Chiral two-photon Rabi model with a Stark term: which of two sectors lies lower

A doublet (σz = ±1, σ₊ = σ₋† = |↑⟩⟨↓|) couples to untruncated oscillators a and b. In units of a's quantum,
H = a†a + 1.5b†b + 0.1σz + 0.1σz a†a + 0.2(a²σ₊ + a†²σ₋) + 0.2(b†²σ₊ + b²σ₋).
E₁ is the lowest energy among the states that H connects to |0,0,↓⟩ (no quanta in a, none in b), and E₂ the same for |0,0,↑⟩. Enclose E₂ − E₁.

Bounds are rounded outwards (lower ones down, upper ones up), and pivots are rounded down. Gaps come from the printed numbers.

First sector. a²σ₊ annihilates |0,0,↓⟩, and b†²σ₊ and a†²σ₋ alternately generate |0,0,↓⟩, |0,2,↑⟩, |2,2,↓⟩, |2,4,↑⟩, |4,4,↓⟩, …. In this chain d(n) = ⟨n|H|n⟩ and β(n) = ⟨n−1|H|n⟩², counting sites from 0.
|2j,2j,↓⟩: d(2j) = 2j + 1.5(2j) − 0.1 − 0.1(2j) = 4.8j − 0.1, β(2j) = 0.04(2j)(2j−1).
|2j,2j+2,↑⟩: d(2j+1) = 2j + 1.5(2j+2) + 0.1 + 0.1(2j) = 5.2j + 3.1, β(2j+1) = 0.04(2j+2)(2j+1).
Thus d = −0.1, 3.1, 4.7, 8.3, 9.5, 13.5, 14.3, 18.7, … and β = 0, 0.08, 0.08, 0.48, 0.48, 1.2, 1.2, 2.24, ….

Second sector. b²σ₋ annihilates |0,0,↑⟩, and a†²σ₋ and b†²σ₊ alternately generate |0,0,↑⟩, |2,0,↓⟩, |2,2,↑⟩, |4,2,↓⟩, |4,4,↑⟩, ….
|2j,2j,↑⟩: d(2j) = 2j + 1.5(2j) + 0.1 + 0.1(2j) = 5.2j + 0.1, β(2j) = 0.04(2j)(2j−1).
|2j+2,2j,↓⟩: d(2j+1) = (2j+2) + 1.5(2j) − 0.1 − 0.1(2j+2) = 4.8j + 1.7, β(2j+1) = 0.04(2j+2)(2j+1).
Thus d = 0.1, 1.7, 5.3, 6.5, 10.5, 11.3, 15.7, 16.1, … and β = 0, 0.08, 0.08, 0.48, 0.48, 1.2, 1.2, 2.24, ….

In the first sector, ψ = (10, −1) has Σψ² = 101 and Σdψ² = −10 + 3.1 = −6.9, and the links subtract 2(10√0.08) ≥ 5.65, so ⟨H⟩ ≤ (−6.9 − 5.65)/101 ≤ −0.124. For any weight q > 0, a link can lower the energy by at most qψ(n)² + (β/q)ψ(n−1)², by a completed square. So H ≥ diag R, with R(n) = d(n) − q(n) − β(n+1)/q(n+1) and q(0) = 0. In the second sector, q(2j) = 2.5(2j) and q(2j+1) = 1.25(2j+2) give
R(2j) = 5.2j + 0.1 − 2.5(2j) − 0.032(2j+1) = 0.136j + 0.068,
R(2j+1) = 4.8j + 1.7 − 1.25(2j+2) − 0.016(2j+1) = 2.268j − 0.816.
Beyond site 3, R(n) ≥ R(4) = 0.34 ≥ x = 0.05, so there the pivots of H − x, eliminated inwards by p(n) = d(n) − x − β(n+1)/p(n+1), are at least q(n). From q(4) = 10, rounding down:
p(3): 6.45 − 0.48/10 → 6.402
p(2): 5.25 − 0.48/6.402 → 5.175
p(1): 1.65 − 0.08/5.175 → 1.634
p(0): 0.05 − 0.08/1.634 → 0.001
All are positive, so E₂ ≥ 0.05 > −0.124 ≥ E₁.

Conversely, for E₂, ψ = (10, −2) has Σψ² = 104 and Σdψ² = 10 + 6.8 = 16.8, and the links subtract 2(20√0.08) ≥ 11.31, so ⟨H⟩ ≤ (16.8 − 11.31)/104 ≤ 0.053. For E₁, q(2j) = 1.25(2j) and q(2j+1) = 1.25(2j+2) give
R(2j) = 4.8j − 0.1 − 1.25(2j) − 0.032(2j+1) = 2.236j − 0.132,
R(2j+1) = 5.2j + 3.1 − 1.25(2j+2) − 0.032(2j+1) = 2.636j + 0.568.
Beyond site 3, R(n) ≥ R(4) = 4.34 ≥ x = −0.126, and from q(4) = 5:
p(3): 8.426 − 0.48/5 → 8.33
p(2): 4.826 − 0.48/8.33 → 4.768
p(1): 3.226 − 0.08/4.768 → 3.209
p(0): 0.026 − 0.08/3.209 → 0.001
Hence 0.174 ≤ E₂ − E₁ ≤ 0.053 + 0.126 = 0.179.

With more digits, and the two gaps' sum relative to the splitting of about 0.176:
last site kept | E₁ | E₂ | both gaps/splitting | decided | time
1 | [−0.12506, −0.12480] | [0.05101, 0.05148] | 0.0041 | yes | 4 ms
2 | [−0.1249375, −0.1249349] | [0.0510239, 0.0510323] | 6.3e-5 | yes | 5 ms
3 | [−0.124936448, −0.124936429] | [0.051025773, 0.051025822] | 3.9e-7 | yes | 5 ms
So 0.175962202 ≤ E₂ − E₁ ≤ 0.175962270 from the last row, against 0.2 without the coupling. The last row's upper states have ⟨a†a⟩ ≈ 5.46e-5, ⟨b†b⟩ ≈ 0.0155 and ⟨σz⟩ ≈ −0.985, against ⟨a†a⟩ ≈ 0.0584, ⟨b†b⟩ ≈ 1.76e-4 and ⟨σz⟩ ≈ 0.942 (uncertified).

With the couplings scaled by λ:
λ | E₂ − E₁
0.25 | [0.198, 0.199]
0.5 | [0.193, 0.194]
0.75 | [0.186, 0.187]
1 | [0.175, 0.176]
1.25 | [0.163, 0.164]
1.5 | [0.148, 0.149]
2 | [0.113, 0.114]